Raising a lower bound with T1 and T2 operators, a few at a time: 7 electrons in 5 orbitals of the ketenyl radical

The ketenyl radical (C₂HO, SMILES [CH]=C=O, with its heavy atoms numbered from the left). It lies along z. Bond lengths in Å: C1–C2 1.25; C2–O 1.18. We keep 7 electrons in 5 localized ROHF/cc-pVDZ orbitals of the doublet, and freeze the other 14. Filled in the mean field: 1 = sp(O), 2 = πy(C2–O), 3 = px(O). Half filled: 4 = py(C1) + py(C2) − py(O). Empty: 5 = πy*(C1–C2–O).

Let a_p and b_p remove an up and a down electron from orbital p, and E_pq = a_p†a_q + b_p†b_q. Then H = Σ h_pq E_pq + ½ Σ (pq|rs) (E_pq E_rs − δ_qr E_ps) is defined by these rounded integrals, with h_pq = h_qp and (pq|rs) = (qp|rs) = (rs|pq). Any others are set to zero. That can drop small repulsion integrals, apart from their mean field, which we add to h. With that and the rounding, this H is only a model of the active space. Energies are in millihartree.
h11 = −4410, h22 = −3719, h33 = −3966, h44 = −2209, h55 = −2441, h24 = 539, h25 = −414, h45 = 635
(11|11) = 886, (11|22) = 585, (11|33) = 677, (11|44) = 288, (11|55) = 394, (22|22) = 587, (22|33) = 576, (22|44) = 339, (22|55) = 461, (33|33) = 702, (33|44) = 309, (33|55) = 420, (44|44) = 460, (44|55) = 422, (55|55) = 507
(12|12) = 63, (13|13) = 88, (14|14) = 18, (15|15) = 32, (23|23) = 26, (24|24) = 73, (25|25) = 102, (34|34) = 6, (35|35) = 9, (45|45) = 105
(11|24) = −151, (11|25) = 141, (11|45) = −132, (22|24) = −93, (22|25) = 49, (22|45) = −117, (33|24) = −116, (33|25) = 85, (33|45) = −117, (44|24) = 43, (44|25) = −12, (44|45) = 56, (55|24) = 12, (55|25) = −42, (55|45) = −39
(12|14) = −33, (12|15) = 42, (14|15) = −24, (23|34) = −11, (23|35) = 10, (24|25) = −68, (24|45) = 48, (25|45) = −2, (34|35) = −6

E₀ is the lowest energy of this finite-basis H for 7 electrons with total spin 1/2. ⟨H⟩ is linear in the moments γ_pq = ⟨E_pq⟩ and Γ(pq|rs) = ⟨E_pq E_rs⟩ − δ_qr γ_ps, the spin-free one- and two-electron reduced density matrices (RDMs). As H is real, we can take the state to be real, with γ_pq = γ_qp and Γ(pq|rs) = Γ(rs|pq) = Γ(qp|sr). Minimizing ⟨H⟩ over all values of the moments that meet a chosen set of necessary conditions is a semidefinite program, and gives a lower bound (the variational 2-RDM method, or bootstrap).

Our operators are the excitations E_pq, the triplet excitations M_pq = √6 b_p†a_q, the singlet pairs S_pq = b_q a_p + b_p a_q, the triplet pairs T_pq = √6 a_q a_p, the hole pairs S† and T†, and c_p = √2 a_p and c†. The square roots only clear fractions. Averaging a state over all directions of its spin leaves γ and Γ unchanged, so we always do so, for trial states too. Then γ and Γ determine the averages of our operators' products, through ⟨a_p†a_q⟩ = γ_pq/2, ⟨a_p†b_r†b_s a_q⟩ = [2Γ(pq|rs) + Γ(ps|rq)]/6 and ⟨a_p†a_r†a_s a_q⟩ = [Γ(pq|rs) − Γ(ps|rq)]/6, and the same with a and b exchanged.

The N-representability conditions that we impose are:
- Sum rules, two for the number of electrons and one for the total spin: Σ γ_pp = 7, Σ_r Γ(pq|rr) = 6γ_pq and Σ Γ(pq|qp) = −12.
- The square O†O has ⟨O†O⟩ ≥ 0 for every real combination O of the operators in a chosen basis, so that their moment matrix ⟨A†B⟩ is positive semidefinite. It has a block for each type of operator, and the constant 1 counts as type E. Complete blocks give the P (S, T), Q (S†, T†) and G (E, M) conditions.

For a cubic operator O, the three-body terms cancel in the anticommutator {O†, O} = O†O + OO†, which we take as its square. So ⟨{O†, O}⟩ ≥ 0 is one more condition on the same moments (Erdahl). Cubic operators in the basis get blocks of their own, with entries ⟨{A†, B}⟩. The blocks Ec and Ma hold the products E_pq c_r (spin 1/2) and M_pq a_r (spin 3/2), and if complete they give the T2 condition. Sc and Ta hold S_pq c_r (spin 1/2) and T_pq a_r (spin 3/2), and give T1. Not all are independent, as S_pq c_r + S_qr c_p + S_rp c_q = 0.

This H is small enough to diagonalize, so we do that first. To make a trial state, we take the main kets of the exact lowest state, and optimize and round their amplitudes. This trial state, which we don't normalize, gives an upper bound. In its kets, pq creates the singlet pair a_p†b_q† + a_q†b_p†, pp creates a_p†b_p†, and a lone p creates a_p†.
ψ = 500|11 22 33 4⟩ − 47|11 33 44 2⟩ − 47|11 33 55 4⟩ + 45|11 33 45 2⟩ − 36|11 33 44 5⟩ + 14|11 25 33 4⟩ − 7|22 33 55 4⟩ − 6|22 33 44 5⟩ + 4|11 33 55 2⟩ + 3|11 22 33 5⟩ − 2|11 22 55 4⟩
Its energy is U ≈ −15472.587, and its correlation energy, counted from its first ket, is 22. The orbitals hold 2.00, 1.95, 2.00, 1.01 and 0.04 electrons. By the gap we mean U minus the lower bound, and by a gain or loss a rise or fall of the lower bound. We also use E₀ to judge our progress and decide when to stop.

We start with every linear and quadratic operator in the basis. The bound is then −15473.847.

At each step we look for single operators or small groups that would rule out the current minimizer, and shortlist them, mainly by cheap estimates that use ψ. We try each candidate by solving again, and keep the one that raises the bound most per operator. Those that we show or work through are picked afterwards: the winner, and a sample that favours large gains and violations. Choices are made before rounding, and ties or very near ties are broken arbitrarily. Gains, losses and computed bounds follow from the rounded gaps, so a very small gain or loss shows as zero. Moments, matrix entries, weights and other diagnostics are each rounded from unrounded values, so they can disagree in the last digits, or show as zero when small. Numbers are computed in floating point unless they are called proved. Proved bounds are rounded outwards, and the windows between them come from the printed numbers, as do percentages. By the minimizer we mean the optimal moments, taken near their analytic centre if they aren't unique.

The dual solution is a certificate: it writes ⟨H⟩ as the bound plus nonnegative terms, such as weighted squares. A term's slack is its value in ψ, so the slacks add up to the gap and show where the bound, or ψ, falls short. In a tight certificate, an operator's square can therefore have a large weight only if the operator nearly annihilates ψ. A certificate's split into squares isn't unique, so squares that we quote in different places can come from different splits. If a square averages to −v at the minimizer, forcing it up to zero should raise the bound by about kv²/2, where k is its stiffness. A new operator often gains more than that, since it allows other squares too. One extra solve gives the stiffness of every square: 1/k = gᵀ(∇²Φ)⁻¹g, where g is the gradient of that average with respect to the independent moments, and Φ = −μ Σ log det is the interior-point solver's barrier, summed over the blocks and scalar inequalities, at the central path's point with μ = gap/200.

Step 1. The gap is 1.260. We try 22 candidates, and show 9.
add | lowest eigenvector of the enlarged matrix | eigenvalue −v | eigenvector's square in ψ | k | kv²/2 | gain
E33c5, E42c2, E42c5, E45c5 | E42c5 + 0.1 E45c5 − 0.09 E42c2 − 0.05 E33c5 | −0.012 | 0.0090 | 5100 | 0.37 | 0.143
M24a5, M44a5, M52a5, M54a5 | 0.8 M52a5 − 0.6 M54a5 − 0.08 M44a5 + 0.07 M24a5 | −0.026 | 0.0031 | 1700 | 0.57 | 0.273
M54a5 | M54a5 | −0.0037 | 0.020 | 1500 | 0.010 | 0.015
S22c1, S25c1 | S25c1 + 0.017 S22c1 | −0.0013 | 0.00025 | 66000 | 0.056 | 0.058
S22c4, S24c5 | S24c5 + 0.06 S22c4 | −0.0072 | 0.012 | 2800 | 0.073 | 0.053
S22c4, S24c5, S44c5, S45c2, S55c4 | 0.7 S24c5 − 0.6 S45c2 + 0.3 S44c5 + 0.1 S22c4 + … | −0.032 | 0.0011 | 1900 | 1.0 | 0.771
S22c4, S24c5, S45c2, S55c4 | 0.8 S24c5 − 0.6 S45c2 + 0.08 S22c4 − 0.08 S55c4 | −0.030 | 0.0011 | 2000 | 0.90 | 0.591
S22c4, S24c5, S55c4 | S24c5 + 0.05 S22c4 − 0.05 S55c4 | −0.017 | 0.0007 | 5100 | 0.74 | 0.253
S22c5, S24c5 | 0.7 S22c5 + 0.7 S24c5 | −0.0078 | 0.0071 | 2700 | 0.082 | 0.047
We keep S22c4, S24c5, S44c5, S45c2 and S55c4. To see why S24c5 and S22c4 go together, note that S24c5|11 33 45 2⟩ = −0.5 S22c4|11 22 33 4⟩ and S24c5|11 25 33 4⟩ = −0.5 S22c4|11 22 33 4⟩. In ψ, |11 33 45 2⟩, |11 25 33 4⟩ and |11 22 33 4⟩ have amplitudes 45, 14 and 500, so they cancel in S24c5 + 0.059 S22c4. Its square averages to 0.012 in ψ, against 0.028 for S24c5 alone. The new certificate has S22c4 in the square of S24c5 − 0.71 S45c2 + 0.62 S44c5 + 0.15 S22c4 + …, with weight 39, and its cross terms with S22c4 supply 41 of the coefficient 96 of Γ(24|45) in ⟨H⟩.

Step 2. The gap is 0.489. We try 16 candidates, and show 6.
Slack in each block or other part of the certificate, leaving out any that rounds to zero: E 0.092, M 0.133, S 0.072, S† 0.099, T† 0.001, Sc 0.092.
(a) The minimizer has Γ(44|44) = 0.0248 (0.0273 in ψ). For A = S44c2 and B = S22c4,
⟨{A†, A}⟩ = 8 − 4γ22 − 8γ44 + 4Γ(22|44) + 4Γ(44|44) = 0.027
⟨{A†, B}⟩ = 4γ24 − 4Γ(22|24) − 4Γ(24|44) = −0.364, ⟨{B†, B}⟩ = 8 − 8γ22 − 4γ44 + 4Γ(22|22) + 4Γ(22|44) = 3.90
So O = A + 0.1B has ⟨{O†, O}⟩ = −0.0068, against 0.0013 in ψ.
Adding S44c2 would give the enlarged matrix the lowest eigenvalue −0.0081, whose eigenvector's square has stiffness 1300, which suggests a gain of 0.043. It gains 0.133.
(b) The minimizer has Γ(44|44) = 0.0248 (0.0273 in ψ) and Γ(45|45) = −0.0037 (−0.0015 in ψ; coefficient 105 in ⟨H⟩, counting every term with this moment). For A = S44c2, B = S55c2 and C = S22c4,
⟨{A†, A}⟩ = 8 − 4γ22 − 8γ44 + 4Γ(22|44) + 4Γ(44|44) = 0.027
⟨{A†, B}⟩ = 4Γ(45|45) = −0.015, ⟨{B†, B}⟩ = 8 − 4γ22 − 8γ55 + 4Γ(22|55) + 4Γ(55|55) = 0.03
⟨{A†, C}⟩ = 4γ24 − 4Γ(22|24) − 4Γ(24|44) = −0.364, ⟨{B†, C}⟩ = −4Γ(25|45) = 0.08, ⟨{C†, C}⟩ = 8 − 8γ22 − 4γ44 + 4Γ(22|22) + 4Γ(22|44) = 3.90
So O = A + 0.2B + 0.1C has ⟨{O†, O}⟩ = −0.0084, against 0.0030 in ψ.
Adding S44c2 and S55c2 would give eigenvalue −0.013 and stiffness 4300, so we expect 0.36. They gain 0.338, and separately they gain 0.133 and 0.122.
(c) For A = S55c2 and B = S55c4,
⟨{A†, A}⟩ = 8 − 4γ22 − 8γ55 + 4Γ(22|55) + 4Γ(55|55) = 0.0271
⟨{A†, B}⟩ = −4γ24 + 4Γ(24|55) = −0.365, ⟨{B†, B}⟩ = 8 − 4γ44 − 8γ55 + 4Γ(44|55) + 4Γ(55|55) = 3.90
So O = A + 0.1B has ⟨{O†, O}⟩ = −0.0069, against 0.0018 in ψ.
Adding S55c2 would give eigenvalue −0.0085 and stiffness 2500, so we expect 0.090. It gains 0.122.
Gains from other candidates: S11c4 → 0.012; S22c5 → 0.009; S44c1, S45c1 and S55c1 → 0.021.
We keep S44c2 and S55c2. Since S55c2 takes an electron from the nearly empty πy*(C1–C2–O), and its adjoint puts an electron into the nearly full πy(C2–O), both nearly annihilate ψ, and its square averages to only 0.036 there. The new certificate has S55c2 in the square of S45c2 − 0.97 S24c5 + 0.68 S55c2 − 0.54 S44c5 + …, with weight 32, and its cross terms with S55c2 supply all of the coefficient 96 of Γ(24|54) in ⟨H⟩.

Step 3. The gap is 0.151. We try 13 candidates, and show 8.
Terms with most slack, taking at most one from each block: the square of S14† + 0.64 S15† + 0.24 S12† with weight 85 has 0.038; the square of S45c2 − 0.95 S24c5 + 0.62 S55c2 + 0.49 S44c2 + … with weight 34 has 0.027; the square of M25 + 0.93 M11 − 0.09 M44 − 0.09 M52 + … with weight 17 has 0.016.
(a) The minimizer has Γ(25|44) = −0.0151 (−0.0167 in ψ; coefficient −24 in ⟨H⟩). For A = S44c5, B = S44c2 and C = S11c4,
⟨{A†, A}⟩ = 8 − 8γ44 − 4γ55 + 4Γ(44|44) + 4Γ(44|55) = 0.02138
⟨{A†, B}⟩ = −4γ25 + 4Γ(25|44) = 0.026893, ⟨{B†, B}⟩ = 8 − 4γ22 − 8γ44 + 4Γ(22|44) + 4Γ(44|44) = 0.03472
⟨{A†, C}⟩ = −4Γ(14|15) = −0.0477, ⟨{B†, C}⟩ = −4Γ(12|14) = 0.0053, ⟨{C†, C}⟩ = 8 − 8γ11 − 4γ44 + 4Γ(11|11) + 4Γ(11|44) = 4.05
So O = A − 0.8B + 0.013C has ⟨{O†, O}⟩ = −0.000094, against 0.00067 in ψ.
Adding S11c4 would give eigenvalue −0.00028 and stiffness 24000, so we expect 0.001. It gains 0.002.
(b) The minimizer has Γ(22|45) = 0.0004 (−0.0014 in ψ; coefficient −234 in ⟨H⟩). For A = S45c2, B = S55c2, C = S22c4 and D = S11c2,
⟨{A†, A}⟩ = 4 − 2γ22 − 2γ44 − 2γ55 + Γ(22|44) + Γ(22|55) + 2Γ(44|55) + 2Γ(45|54) = 0.04407
⟨{A†, B}⟩ = −4γ45 + 2Γ(22|45) + 4Γ(45|55) = 0.02951, ⟨{B†, B}⟩ = 8 − 4γ22 − 8γ55 + 4Γ(22|55) + 4Γ(55|55) = 0.03621
⟨{A†, C}⟩ = 2γ25 − 2Γ(22|25) − 2Γ(24|45) − 2Γ(25|44) = 0.3180, ⟨{B†, C}⟩ = −4Γ(25|45) = 0.0678, ⟨{C†, C}⟩ = 8 − 8γ22 − 4γ44 + 4Γ(22|22) + 4Γ(22|44) = 3.899
⟨{A†, D}⟩ = 4Γ(14|15) = 0.0477, ⟨{B†, D}⟩ = 4Γ(15|15) = −0.121, ⟨{C†, D}⟩ = −4Γ(12|14) = 0.01, ⟨{D†, D}⟩ = 8 − 8γ11 − 4γ22 + 4Γ(11|11) + 4Γ(11|22) = 7.81
So O = A − 0.74B − 0.07C − 0.02D has ⟨{O†, O}⟩ = −0.00050, against 0.00062 in ψ.
Adding S11c2 would give eigenvalue −0.00075 and stiffness 29000, so we expect 0.008. It gains 0.011.
Gains from other candidates: E11c5 and E15c1 → 0.001; S11c5 → 0.003; S22c1, S24c1 and S55c1 → 0.000; S22c5 → 0.009; S33c4 → 0.000; S44c1, S45c1 and S55c1 → 0.000.
We keep S11c2, which takes three electrons from sp(O) and πy(C2–O). The new certificate has S11c2 in the square of S55c2 − 0.89 S45c2 − 0.48 S44c5 + 0.02 S11c2 + …, with weight 12.

Step 4. The gap is 0.140. We try 8 candidates, and show 3.
Slack by part: E 0.014, M 0.022, S 0.003, S† 0.059, Sc 0.042.
add | eigenvector | −v | in ψ | k | kv²/2 | gain
S11c4 | 0.6 S44c5 − 0.5 S55c2 + 0.5 S45c2 + 0.008 S11c4 + … | −0.00014 | 0.00057 | 99000 | 0.001 | 0.002
S22c5 | 0.6 S24c5 − 0.6 S45c2 − 0.3 S55c2 + 0.2 S22c5 + … | −0.00015 | 0.00045 | 190000 | 0.002 | 0.005
S33c2 | 0.8 S55c2 − 0.5 S45c2 − 0.2 S44c5 + 0.007 S33c2 + … | −0.00038 | 0.00045 | 140000 | 0.010 | 0.012
We keep S33c2, which takes three electrons from πy(C2–O) and px(O). The new certificate has S33c2 in the square of S55c2 − 0.9 S45c2 − 0.36 S44c5 + 0.008 S33c2 + …, with weight 29, and its cross terms with S33c2 supply 1.9 of the coefficient 9 of Γ(35|35) in ⟨H⟩.

Step 5. The gap is 0.128. We try 12 candidates, and show 6.
(a) The minimizer has Γ(11|55) = 0.0677 (0.0691 in ψ). For A = S55c1, B = S22c1 and C = S24c1,
⟨{A†, A}⟩ = 8 − 4γ11 − 8γ55 + 4Γ(11|55) + 4Γ(55|55) = 0.06742
⟨{A†, B}⟩ = 4Γ(25|25) = −0.71914, ⟨{B†, B}⟩ = 8 − 4γ11 − 8γ22 + 4Γ(11|22) + 4Γ(22|22) = 7.727
⟨{A†, C}⟩ = 4Γ(25|45) = −0.0678, ⟨{B†, C}⟩ = −4γ24 + 2Γ(11|24) + 4Γ(22|24) = 0.359, ⟨{C†, C}⟩ = 4 − 2γ11 − 2γ22 − 2γ44 + Γ(11|22) + Γ(11|44) + 2Γ(22|44) + 2Γ(24|42) = 1.98
So O = A + 0.092B + 0.02C has ⟨{O†, O}⟩ = −0.00010, against 0.00017 in ψ.
Adding S22c1, S24c1 and S55c1 would give eigenvalue −0.00011 and stiffness 13000, so we expect less than 0.001. They gain 0.000.
(b) For A = E14c1 and B = E11c4,
⟨{A†, A}⟩ = 2γ11 − Γ(11|11) + Γ(11|44) + 2Γ(14|41) = 1.99877
⟨{A†, B}⟩ = −γ11 − Γ(11|11) = −3.99858, ⟨{B†, B}⟩ = 2γ11 + 2Γ(11|11) = 7.9972
So O = A + 0.5B has ⟨{O†, O}⟩ = −0.00051, against 0 in ψ.
Adding E11c4 and E14c1 would give eigenvalue −0.00041 and stiffness 920000, so we expect 0.077. They gain 0.028, though neither helps alone.
(c) The minimizer has Γ(11|55) = 0.0677 (0.0691 in ψ). For A = E15c1 and B = E11c5,
⟨{A†, A}⟩ = 2γ11 − Γ(11|11) + Γ(11|55) + 2Γ(15|51) = 1.99916
⟨{A†, B}⟩ = −γ11 − Γ(11|11) = −3.99858, ⟨{B†, B}⟩ = 2γ11 + 2Γ(11|11) = 7.99716
So O = A + 0.5B has ⟨{O†, O}⟩ = −0.00013, against 0 in ψ.
Adding E11c5 and E15c1 would give eigenvalue −0.00011 and stiffness 2000000, so we expect 0.012. They gain 0.004, though neither helps alone.
Gains from other candidates: S11c4 → 0.002; S11c5 → 0.003; S22c5 → 0.006.
We keep E11c4 and E14c1. Note that E14c1|11 22 33 4⟩ = −0.5 E11c4|11 22 33 4⟩. So this ket of ψ is annihilated by E14c1 + 0.5 E11c4. Its square averages to 0 in ψ, against 2.0 for E14c1 alone. The new certificate has E11c4 in the square of E14c1 + 0.5 E11c4, with weight 63.

Step 6. The gap is 0.100. We try 13 candidates, and show 5.
add | eigenvector | −v | in ψ | k | kv²/2 | gain
E11c5, E15c1 | 0.7 E15c1 + 0.5 E14c1 + 0.4 E11c5 + 0.2 E11c4 | −0.00018 | <0.000001 | 230000 | 0.004 | 0.004
M11a4, M11a5 | 0.8 M11a4 − 0.6 M11a5 | −0.00010 | 0 | 370000 | 0.002 | 0.002
S11c4 | 0.6 S55c2 − 0.6 S44c5 − 0.5 S45c2 − 0.007 S11c4 + … | −0.000086 | 0.00038 | 220000 | 0.001 | 0.003
S11c5 | 0.6 S24c5 − 0.6 S55c2 + 0.4 S44c5 + 0.018 S11c5 + … | −0.000041 | 0.00025 | 3700000 | 0.003 | 0.003
S22c5 | 0.7 S45c2 − 0.6 S24c5 − 0.2 S44c5 − 0.2 S22c5 + … | −0.00014 | 0.00049 | 250000 | 0.002 | 0.007
We keep S22c5, which takes three electrons from πy(C2–O) and πy*(C1–C2–O). Since S22c5 takes an electron from the nearly empty πy*(C1–C2–O), and its adjoint puts an electron into the nearly full πy(C2–O), both nearly annihilate ψ, and its square averages to only 0.022 there. The new certificate has S22c5 in the square of S45c2 − 0.57 S24c5 − 0.28 S44c5 + 0.28 S44c2 − 0.13 S22c5 + …, with weight 62, and its cross terms with S22c5 supply 17 of the coefficient 96 of Γ(24|54) in ⟨H⟩.

With 12 operators added, the bound is −15472.680 and the gap is 0.093. We stop here, because little is left to gain in this way.

To judge what completing one block would gain, we can add up kv²/2 over the negative eigenvectors that it would have at the last minimizer:
block | lowest eigenvalue | Σ kv²/2 | gain
Ec | −0.00078 | 0.16 | 0.070
Ma | −0.0010 | 0.046 | 0.023
Sc | −0.00085 | 0.023 | 0.021
Ta | 0.0008 | 0 | 0.000
Completing every cubic block would leave a gap of 0.022.

A cheaper search takes the candidate with the highest score per operator at each step, without trying the others. Let −v be the lowest eigenvalue that the candidate's block would have at the minimizer, and s the average in ψ of that eigenvector's square. To offset the factors √6, we divide the violations in blocks Ma and Ta by 1.5 before comparing them. From the same start, each score picks up to 12 operators, and stops sooner if it finds no candidate that fits. These are its picks, and the gap after each:
By the violation v: S22c4, S24c5, S45c2 and S55c4 → 0.669; S44c2 and S55c2 → 0.402; S44c5 → 0.151; S11c2 → 0.140; S33c2 → 0.128; E11c4 and E14c1 → 0.100; S22c5 → 0.093.
By the relative violation v/(v + s): M11a2 and M11a5 → 1.260; M11a4 → 1.260; S22c4 and S44c5 → 1.092; S11c4 → 1.082; S24c5 → 0.893; S55c4 → 0.698; S25c4 → 0.476; S44c2 → 0.336; S55c2 → 0.148; S11c2 → 0.138.
By their product v²/(v + s): S22c4, S24c5, S45c2 and S55c4 → 0.669; S44c2 and S55c2 → 0.402; S44c5 → 0.151; S11c2 → 0.140; S33c2 → 0.128; E11c4 and E14c1 → 0.100; S22c5 → 0.093.
By the estimate kv²/2, capped at gap × v/(v + s): S22c4, S24c5 and S55c4 → 1.007; S25c4 → 0.669; S44c2 and S55c2 → 0.402; S44c5 → 0.151; S11c2 → 0.140; S33c2 → 0.128; E11c4 and E14c1 → 0.100; S11c5 → 0.097.
The search above, which also tried larger groups, left 0.093 after 12 operators.

The sum-of-squares certificate for the conditions that we chose, rounded to rational numbers and verified in exact arithmetic, proves E₀ ≥ −15472.681. These are some of its main squares:
weight | operator | slack
197 | E25 − 0.17 E55 − 0.13 E22 + 0.56 + … | 0.003
155 | S22† − 0.25 S24† + 0.25 S25† − 0.15 S45† + … | 0.001
91 | S25† − 0.82 S24† − 0.18 S44† + … | 0.001
66 | S45c2 − 0.44 S24c5 + 0.23 S44c2 − 0.19 S55c2 + … | 0.035
62 | E14c1 + 0.5 E11c4 | 0
37 | S55c2 − 0.7 S24c5 − 0.54 S44c5 + 0.23 S44c2 + … | 0.014
Note that S22†|11 33 44 5⟩ = −2 S45†|11 22 33 4⟩. These kets have amplitudes −36 and 500 in ψ, so they cancel in S22† − 0.14 S45†. Its square averages to 0.034 in ψ, against 0.054 for S22† alone.

With the trial state, we have proved −15472.681 ≤ E₀ ≤ −15472.587, a window of 0.094, or 0.43% of ψ's correlation energy. Our earlier diagonalization gave E₀ ≈ −15472.607, so the lower bound is off by 0.074 and the upper by 0.020.